Whole electrons as constraints: HPS⁺ as the P–S bond stretches, (5e, 5o)

The model geometry is Cs, with these bond lengths in Å: P–S 1.92; P–H 1.45. Angle: H–P–S 98°. From there P–S is set to r = 1.92, 3.8, 4.8 and 6.1 Å, the pieces moving rigidly. At each point H is the Coulomb Hamiltonian of 5 electrons in the 5 active orbitals of a ²A′ CASSCF/cc-pVDZ solution, with 13 inner orbitals (11 a′, 2 a″) kept full. This finite model is defined by its integrals in double precision, and its lower bounds say nothing about the continuum.

The active orbitals are rotated to diagonalize their Löwdin population on one side of the bond, A (P and H), assigned to A if that exceeds ½, and made natural within each side. At 6.1 Å, A has orbitals 1 and 2 of these (Cs labels):
1 (a″): P 3pπ
2 (a′): P 3p
3 (a′): S 3p
4 (a′): S 3p
5 (a″): S 3pπ

E(r) is H's lowest doublet eigenvalue, in millihartree (mEh) from −738.566 hartree, and the stretching energy is E(6.1 Å) − E(1.92 Å). Do the density-matrix lower bounds share out fractions of an electron, and what does it buy to forbid that?

Energy bounds are rounded outwards (lower ones down, upper ones up). The gaps and percentages that follow come from the printed numbers, and are rounded up where marked ≤.

⟨H⟩ is linear in the one- and two-electron density matrices (the moments), so its minimum under conditions that every state obeys is a lower bound, here certified in interval arithmetic. The minimizing moments are called the optimum. With annihilators a, occupations n = a†a and their total N, ⟨B†B⟩ ≥ 0 for any linear combination B of monomials aa (D), a†a† (Q) or a†a (G). For aaa (T1) or a†aa (T2), the three-electron terms cancel in ⟨B†B + BB†⟩ ≥ 0. With S_z = S = 1/2, the sum rules are ⟨X(N↑ − 3)⟩ = ⟨X(N↓ − 2)⟩ = ⟨XS₊⟩ = 0 for X = 1 or a†a.

A count K, meaning a sum of occupations with integer coefficients, has integer eigenvalues, so ⟨(K − j)(K − j − 1)⟩ ≥ 0 for every whole j. This cut is linear in the moments. It says that if ⟨K⟩ has the fractional part f, then K's variance is at least f(1 − f), where G only asks for 0.

Full CI gives a numerically exact trial state Ψ, and a stretching energy of 126.739 mEh. Each lower bound below is followed by its gap to the trial energy, as a share of that. N_A counts the active electrons on A, and is listed by its mean and variance (rounded and uncertified). A ! marks a variance that no state could have.
r | E ≤ | N_A in Ψ | E ≥ by DQG | its N_A | E ≥ by DQG+T1+T2 | its N_A
1.92 Å | 0.344 | 1.597, 0.581 | −1.085 (1.1%) | 1.600, 0.565 | 0.295 (0.039%) | 1.597, 0.579
3.8 Å | 112.168 | 1.759, 0.186 | 92.0 (16%) | 1.627, 0.068 ! | 100.00 (9.6%) | 1.617, 0.065 !
4.8 Å | 125.297 | 1.986, 0.014 | 94.0 (25%) | 1.661, 0.003 ! | 99.0 (21%) | 1.610, 0.008 !
6.1 Å | 127.083 | 2.000, 0.000 | 89.7 (29%) | 1.648, 0.000 ! | 94.3 (26%) | 1.594, 0.004 !
So at 6.1 Å, DQG and DQG+T1+T2 share the charge between the sides as no state or mixture of states could.

At 6.1 Å, Ψ has the leading weights |11111⟩ 1.00 (digits are occupations), and the mean occupations 1.00, 1.00, 1.00, 1.00, 1.00. The DQG optimum has 0.83, 0.82, 1.25, 1.05, 1.05. A search over coefficients 0 and ±1 now adds, at first one at a time, cuts that are violated by over 0.001 (n with no arrow counts both spins). Each line describes the optimum under the cuts above it, only the first few are shown, and a sum marked ≈ was taken before rounding. From DQG, each line's cut is the best of up to six tried, except an opening one for N_A.

From DQG, where E ≥ 89.7:
K = N_A = n₁ + n₂ has the mean 0.825 + 0.823 ≈ 1.648 and, from its terms' variances and covariances, the variance 0.144 + 0.146 + 2(−0.145) ≈ 0.000, below 0.648×0.352 = 0.228 (in Ψ, 2.000 and 0.000). Imposing ⟨(K − 1)(K − 2)⟩ ≥ 0 gives E ≥ 127.079, with 99.99% of the gap closed.

From DQG+T1+T2, where E ≥ 94.3:
K = N_A = n₁ + n₂ has the mean 1.594 and the variance 0.004, below 0.594×0.406 = 0.241 (in Ψ, 2.000 and 0.000). Imposing ⟨(K − 1)(K − 2)⟩ ≥ 0 gives E ≥ 127.081, with 99.99% of the gap closed.

At 3.8 Å, the orbitals are 1 [P 3pπ, a″], 2 [P 3p, a′], 3 [S 3p, a′], 4 [S 3pπ, a″] and 5 [S 3p, a′], with the first 2 on A. Ψ has the leading weights |11111⟩ 0.756, |10211⟩ 0.239, |01121⟩ 0.0030, |12011⟩ 0.0011, and the mean occupations 1.00, 0.76, 1.24, 1.00, 1.00. The DQG optimum has 0.89, 0.74, 1.26, 1.11, 1.00.

From DQG, where E ≥ 92.0:
K = N_A = n₁ + n₂ has the mean 0.886 + 0.740 ≈ 1.627 and, from its terms' variances and covariances, the variance 0.101 + 0.194 + 2(−0.114) ≈ 0.068, below 0.627×0.373 = 0.234 (in Ψ, 1.759 and 0.186). Imposing ⟨(K − 1)(K − 2)⟩ ≥ 0 gives E ≥ 109.24, with 85% of the gap closed.
K = n₁↓ + n₄ + n₅ − n₂ − n₃ has the mean 0.657 and the variance 0.210, below 0.657×0.343 = 0.225 (in Ψ, 0.667 and 0.222). Imposing ⟨K(K − 1)⟩ ≥ 0 gains next to nothing.

From DQG+T1+T2, where E ≥ 100.00:
K = N_A = n₁ + n₂ has the mean 1.617 and the variance 0.065, below 0.617×0.383 = 0.236 (in Ψ, 1.759 and 0.186). Imposing ⟨(K − 1)(K − 2)⟩ ≥ 0 gives E ≥ 111.393, with 94% of the gap closed.

The lower bounds after up to 16 such cuts each (at most 12 a round), with the share of each gap that the cut for N_A alone closes, and that all of them close (– if the search found none violated by over 0.001, or there was no gap):
r | DQG and cuts | N_A alone | all cuts | DQG+T1+T2 and cuts | N_A alone | all cuts
1.92 Å | −1.085 (1.1%) | – | – | 0.295 (0.039%) | – | –
3.8 Å | 109.24 (2.3%) | 85% (E ≥ 109.24) | 85% | 111.393 (0.61%) | 94% (E ≥ 111.393) | 94%
4.8 Å | 125.088 (0.16%) | 99.3% (E ≥ 125.088) | 99.3% | 125.255 (0.033%) | 99.8% (E ≥ 125.255) | 99.8%
6.1 Å | 127.079 (0.0032%) | 99.99% (E ≥ 127.079) | 99.99% | 127.081 (≤ 0.0016%) | 99.99% (E ≥ 127.081) | 99.99%

At 6.1 Å, DQG with cuts (0.2 s, the whole search included) is tighter than DQG+T1+T2 without (0.5 s). In this orbital space the stretching energy is at least 89.7 − 0.344 = 89.356 mEh by DQG, and at least 127.081 − 0.344 = 126.737 by DQG+T1+T2 and cuts.